Relaxation rate of a birth–death process with cooperatively repressed production

A count n = 0, 1, 2, … rises by one at rate b(n) = 4n + 50/(n² + 1) (division + cooperatively repressed production) and falls by one at rate d(n) = 2n(n − 1) + 0.5n²/(n² + 36) (pairwise competition + sigmoidal predation). Bound the generator's gap Δ, with no cut-off on n.

Bounds are rounded outwards (lower ones down, upper ones up), and the constant B in Hardy's inequality is rounded up. Percentages come from the printed bounds.

For any observable f, the differences f(n+1) − f(n) decay under a tridiagonal matrix whose row n is −d(n), a(n) = b(n) + d(n+1), −b(n+1). Constants drop out, so its lowest level is Δ. A positive trial vector with successive ratios v(n) gives Chen's Barta-type bound Δ ≥ inf κ(n), κ = a(n) − d(n)/v(n−1) − b(n+1)v(n).
With v = 1, κ runs 21.0, 15.0, 9.05, 10.1, 13.1, 16.6, …. Its least value is at n = 2, so Δ ≥ 181/20.

From π(n+1)/π(n) = b(n)/d(n+1), the equilibrium π runs 8.5×10⁻⁶, 0.0316, 0.2263, 0.3366, 0.2369, 0.1116, 0.0406, 0.0122, 0.0032, …, with median 3. Hardy's inequality gives Δ ≥ 1/(4B), where B is the largest product of a tail's probability and the resistance Σ1/(πb) between it and the median. From the unrounded π, the largest on each side are 0.258 × 0.245 for n ≤ 2 and 0.405 × 0.175 for n ≥ 4. So Δ ≥ 1/(4 × 0.0709) ≥ 3.52.

To force κ ≥ x, take p(n) = b(n+1)v(n) from the pivots p(n) = a(n) − x − b(n)d(n)/p(n−1). Long values of b, d and a are shown to five digits, but used unrounded:
n | b | d | a | p at x = 11.8, rounded down | at 11.9, up
0 | 50 | 0 | 3701/74 | 38.21 | 38.12
1 | 29 | 1/74 | 33.05 | 21.23 | 21.14
2 | 18 | 4.05 | 30.1 | 14.86 | 14.76
3 | 17 | 12.1 | 535/13 | 15.51 | 15.32
4 | 322/17 | 314/13 | 59.146 | 17.84 | 17.39
5 | 285/13 | 4905/122 | 4273/52 | 20.96 | 19.59
6 | 938/37 | 60.25 | 109.64 | 24.96 | 19.78
7 | 29 | 84.288 | 141.32 | 31.58 | 5.843
8 | 426/13 | 112.32 | 4605/26 | 48.76 | −464.7
9 | 1501/41 | 3753/26 | 216.98 | – | –
As p(8) ≥ b(9), continue with v = 1. Then κ(9 + j) − 11.8 is at least a ratio of polynomials with no negative coefficient, so Δ ≥ 11.8. The pivot −464.7 shows that a finite block has a level at or below 11.9, so Δ ≤ 11.9.

The same two tests, with x optimized:
pivots kept | tail v | Δ ≥ | Δ ≤ | width over the best upper bound | seconds
2 | 1 | 9.04 | 33.1 | 203% | 0.5
4 | 1 | 10.0 | 17.1 | 60% | 0.5
6 | 1 | 11.46 | 12.71 | 11% | 0.5
7 | 1 | 11.72 | 12.12 | 3.4% | 0.5
9 | 1 | 11.8190 | 11.845 | 0.22% | 0.5
11 | 1 | 11.8240 | 11.8251 | 0.0093% | 0.5
13 | 1 | 11.8242 | 11.8243 | <0.001% | 0.6

So 11.8242 ≤ Δ ≤ 11.8243, a width of under 0.001% of the upper bound. Hardy reaches 30% of that bound, and v = 1 reaches 77%. The test function n has ⟨b⟩/Var n ≈ 19.2/1.58, about 1.03 times that bound (uncertified).